Counting the levels of the smeared Cornell potential for bottom–charm mesons

In the continuum in three dimensions, H = −0.4∇² + V(r), in GeV and GeV⁻¹, for a reduced mass of 1.25, with V(r) = −0.6 erf(2r)/r + 0.18r. For E = 1.8, 1.5 and 1, limit the number N(ℓ) of levels below E with angular momentum ℓ, and the total Σ(2ℓ + 1)N(ℓ).

Limits and their constants are rounded outwards to the digits shown (lower ones down, upper ones up), before being turned into whole counts. The tables' limits and the percentages come from the printed numbers.

In t = ln r, N(ℓ) counts the levels of −d²/dt² − q below −λ², where λ = ℓ + ½ and q = r²(E − V)/0.4. At E = 1.8, q = 4.5r² − 0.45r³ + 1.5r erf(2r), which peaks at r ≈ 6.8 and vanishes at 10.3. As q ≤ 76.79 ≤ 9.5², only ℓ ≤ 8 can count (Hardy). Each nodal interval needs its own share of ∫q₊^p dt, where q₊ = max(q, 0) (Bargmann for p = 1, otherwise Glaser–Martin–Grosse–Thirring):
∫q₊ dt ≈ 89.822, times 1/2, gives N ≤ 44.92/λ
∫q₊² dt ≈ 4614.45, times 3/16, gives N ≤ 865.3/λ³
∫q₊⁴ dt ≈ 1.8707×10⁷, times 945/8192, gives N ≤ 2158000/λ⁷
Solvable wells in t, with y ∝ r^b, give both limits. Morse's c + A(2y − y²) has ⌈(√A − √(λ² − c))/|b| − ½⌉ levels. A negative count means none. Interval arithmetic proves:
(a) Aimed at ℓ = 0, y = (r/6.8)² allows q ≥ 76(2y − y²), so N ≥ ⌈3.858 − λ/2⌉.
(b) Aimed at ℓ = 0, y = (r/6.8)^(3/2) allows q ≤ 78(2y − y²), so N ≤ ⌈5.388 − 2λ/3⌉.
The table has the three integral limits that depend on λ, which are to be rounded down, and the lettered ones, which are to be rounded up. Then come the range that all the limits prove, and the true N from a validated node count.
ℓ | p=1 | p=2 | p=4 | (a) | (b) | proved | N
0 | 89.9 | 6930 | 277000000 | 3.60 | 5.06 | 4–6 | 5
1 | 29.95 | 257 | 127000 | 3.10 | 4.39 | 4–5 | 4
2 | 17.97 | 55.4 | 3540 | 2.60 | 3.73 | 3–4 | 4
3 | 12.9 | 20.2 | 336 | 2.10 | 3.06 | 3–4 | 3
4 | 9.99 | 9.50 | 57.8 | 1.60 | 2.39 | 2–3 | 2
5 | 8.17 | 5.21 | 14.2 | 1.10 | 1.73 | 2 | 2
6 | 6.92 | 3.16 | 4.41 | 0.60 | 1.06 | 1–2 | 1
7 | 5.99 | 2.06 | 1.62 | 0.10 | 0.39 | 1 | 1
8 | 5.29 | 1.41 | 0.68 | −0.40 | −0.27 | 0 | 0
The total, 126, is bracketed by 4 + 12 + 15 + 21 + 18 + 22 + 13 + 15 = 120 and 6 + 15 + 20 + 28 + 27 + 22 + 26 + 15 = 159. For ℓ ≤ 8, Bargmann alone allows 752, and all the integrals 535. Numerically, as λ rises from ½, N drops at λ ≈ 1.063, 2.778, 4.497, 6.212 and 7.916. These have Σλ ≈ 22.466 and Σλ³ ≈ 849.34, which are 50% and 98% of their Lieb–Thirring limits, 44.92 and 865.3.

At E = 1.5, q = 0.15r(25r − 3r² + 10 erf(2r)), which peaks at r ≈ 5.7 and vanishes at 8.72. As q ≤ 47.07 ≤ 7.5², only ℓ ≤ 6 can count. The integrals are about 55.771, 1752.9 and 2665200, so N ≤ 27.89/λ, 328.7/λ³ and 307500/λ⁷.
(a) Aimed at ℓ = 0, y = (r/5.7)² allows q ≥ 47(2y − y²), so N ≥ ⌈2.927 − λ/2⌉.
(b) Aimed at ℓ = 0, y = (r/5.7)^(3/2) allows q ≤ 48(2y − y²), so N ≤ ⌈4.119 − 2λ/3⌉.
ℓ | p=1 | p=2 | p=4 | (a) | (b) | proved | N
0 | 55.8 | 2630 | 39400000 | 2.67 | 3.79 | 3–4 | 4
1 | 18.6 | 97.4 | 18000 | 2.17 | 3.12 | 3–4 | 3
2 | 11.2 | 21.1 | 504 | 1.67 | 2.46 | 2–3 | 3
3 | 7.97 | 7.67 | 47.8 | 1.17 | 1.79 | 2 | 2
4 | 6.20 | 3.61 | 8.23 | 0.67 | 1.12 | 1–2 | 1
5 | 5.08 | 1.98 | 2.02 | 0.17 | 0.46 | 1 | 1
6 | 4.30 | 1.20 | 0.63 | −0.33 | −0.21 | 0 | 0
The total, 62, is bracketed by 3 + 9 + 10 + 14 + 9 + 11 = 56 and 4 + 12 + 15 + 14 + 18 + 11 = 74.

At E = 1, q = 2.5r² − 0.45r³ + 1.5r erf(2r), which peaks at r ≈ 4.0 and vanishes at 6.10. As q ≤ 17.21 ≤ 4.5², only ℓ ≤ 3 can count. The integrals are about 21.192, 243.17 and 49211, so N ≤ 10.60/λ, 45.60/λ³ and 5677/λ⁷.
(a) Aimed at ℓ = 2, y = (r/3.6)^(3/2) allows q ≥ −5.01 + 21(2y − y²), so N ≥ ⌈2.555 − 2√(λ² + 5.01)/3⌉.
(b) Aimed at ℓ = 0, y = (r/4.1)² allows q ≥ 17(2y − y²), so N ≥ ⌈1.561 − λ/2⌉.
(c) Aimed at ℓ = 0, y = (r/4)^(3/2) allows q ≤ 18(2y − y²), so N ≤ ⌈2.329 − 2λ/3⌉.
ℓ | p=1 | p=2 | p=4 | (a) | (b) | (c) | proved | N
0 | 21.2 | 365 | 727000 | 1.02 | 1.31 | 1.996 | 2 | 2
1 | 7.07 | 13.6 | 333 | 0.75 | 0.81 | 1.33 | 1–2 | 2
2 | 4.24 | 2.92 | 9.31 | 0.31 | 0.31 | 0.67 | 1 | 1
3 | 3.03 | 1.07 | 0.89 | −0.22 | −0.19 | −0.004 | 0 | 0
The total, 13, is bracketed by 2 + 3 + 5 = 10 and 2 + 6 + 5 = 13.